Glauber dynamics of a lattice gas on the stack of kagome layers

Every site of the stack of kagome layers (each site has 4 in-plane bonds and 2 interlayer bonds) has a particle (●) or none (○). A configuration's weight has a factor 2 per in-plane bond with both ends occupied, 1/3 per interlayer bond with both ends occupied and 3/2 per particle. At rate 1 each site is redrawn given the rest. Bound the generator's least nonzero decay rate Δ, for all large periodic systems whose sides are multiples of 6 cells.

All bounds and ranges are rounded outwards (lower limits down, upper ones up).

Dobrushin's bound. A one-site difference between two coupled copies heals at rate 1. It spreads to a neighbour no faster than its influence, the total variation by which it changes that neighbour's law. So Δ ≥ 1 − Σ influence. Throughout, outside neighbours are treated as independent, even if shared or adjacent, which only adds cases. A site's law, as one neighbour (the partner) changes, with one row for each value of its odds:
other neighbours | odds ●:○ without the partner | P(●) if the partner is ●, ○ | influence
in-plane bond (largest only):
in-plane ●●●, interlayer ●● | 4:3 | 8/11, 4/7 | 12/77
in-plane ●●○, interlayer ●● | 2:3 | 4/7, 2/5 | 6/35
in-plane ●●○, interlayer ●○ | 2:1 | 4/5, 2/3 | 2/15
in-plane ●○○, interlayer ●● | 1:3 | 2/5, 1/4 | 3/20
in-plane ●○○, interlayer ●○ | 1:1 | 2/3, 1/2 | 1/6
in-plane ●○○, interlayer ○○ | 3:1 | 6/7, 3/4 | 3/28
in-plane ○○○, interlayer ●○ | 1:2 | 1/2, 1/3 | 1/6
in-plane ○○○, interlayer ○○ | 3:2 | 3/4, 3/5 | 3/20
interlayer bond (largest only):
in-plane ●●●●, interlayer ● | 8:1 | 8/11, 8/9 | 16/99
in-plane ●●●○, interlayer ● | 4:1 | 4/7, 4/5 | 8/35
in-plane ●●○○, interlayer ● | 2:1 | 2/5, 2/3 | 4/15
in-plane ●●○○, interlayer ○ | 6:1 | 2/3, 6/7 | 4/21
in-plane ●○○○, interlayer ● | 1:1 | 1/4, 1/2 | 1/4
in-plane ●○○○, interlayer ○ | 3:1 | 1/2, 3/4 | 1/4
in-plane ○○○○, interlayer ● | 1:2 | 1/7, 1/3 | 4/21
in-plane ○○○○, interlayer ○ | 3:2 | 1/3, 3/5 | 4/15
Here 1 − (4·6/35 + 2·4/15) is about −0.22, so it fails.

Pairs. Minus the generator is a sum H of projectors hₓ = 1 − (conditional average over site x), which commute unless adjacent, so H² ≥ H + Σ{h,h′} over bonds. Also {h,h′} ≥ −c(h + h′), with c the two sites' maximal correlation given the rest. The largest distinct values:
bond | their odds without each other | joint weights | c²
in-plane | 2:3, 2:3 | [[8,6], [6,9]] | 36²/(14·15·14·15) = 36/1225
interlayer | 2:1, 2:1 | [[4,6], [6,3]] | 24²/(10·9·10·9) = 16/225
So the largest c on each bond equals the largest influence, and this gains nothing on Dobrushin.

Clusters. A semidefinite program shares the products in H² among the bonds and the connected sets of k sites, so that each set's Σb{h,h′} + Σah is ≥ 0 for every boundary. Then Δ ≥ 1 − Σa, summed over the sets that contain a site.
k | shapes | boundary cases | Δ ≥ (each a constant) | Δ ≥ (each a depends on the neighbours) | unknowns in the latter | seconds
2 | 2 | 133 | fails (≈ −0.22) | fails (≈ −0.062) | 44 | 0.09
3 | 4 | 2235 | fails (≈ −0.18) | fails (≈ −0.030) | 241 | 4

Upper bound. Δ ≤ ⟨H²⟩/⟨H⟩ for any test function. Take Σεₓuₓ, with u = 1, 0 on ●, ○ and ε changing sign across interlayer bonds only. With dₓ = hₓuₓ, the ratio is 1 + 2Σ_bonds Re(ε*ε′)⟨dd′⟩/Σ_sites |ε|²⟨d²⟩. Each average lies between its extremes over all boundary conditions of a surrounding patch:
patch | ⟨d²⟩ | ⟨dd′⟩ in-plane | ⟨dd′⟩ interlayer | Δ ≤
12 sites (0.06 s) | 0.08 to 0.223 | −0.0349 to −0.005 | 0.0146 to 0.0497 | 0.780
14 sites (0.08 s) | 0.087 to 0.216 | −0.0344 to −0.0058 | 0.0156 to 0.0492 | 0.749
20 sites (1 s) | 0.092 to 0.211 | −0.0321 to −0.0077 | 0.0193 to 0.0467 | 0.672
Per cell, the last is 1 + (−12·0.0077 − 6·0.0193)/(3·0.211). So Δ ≤ 0.672, and none of these lower bounds is positive.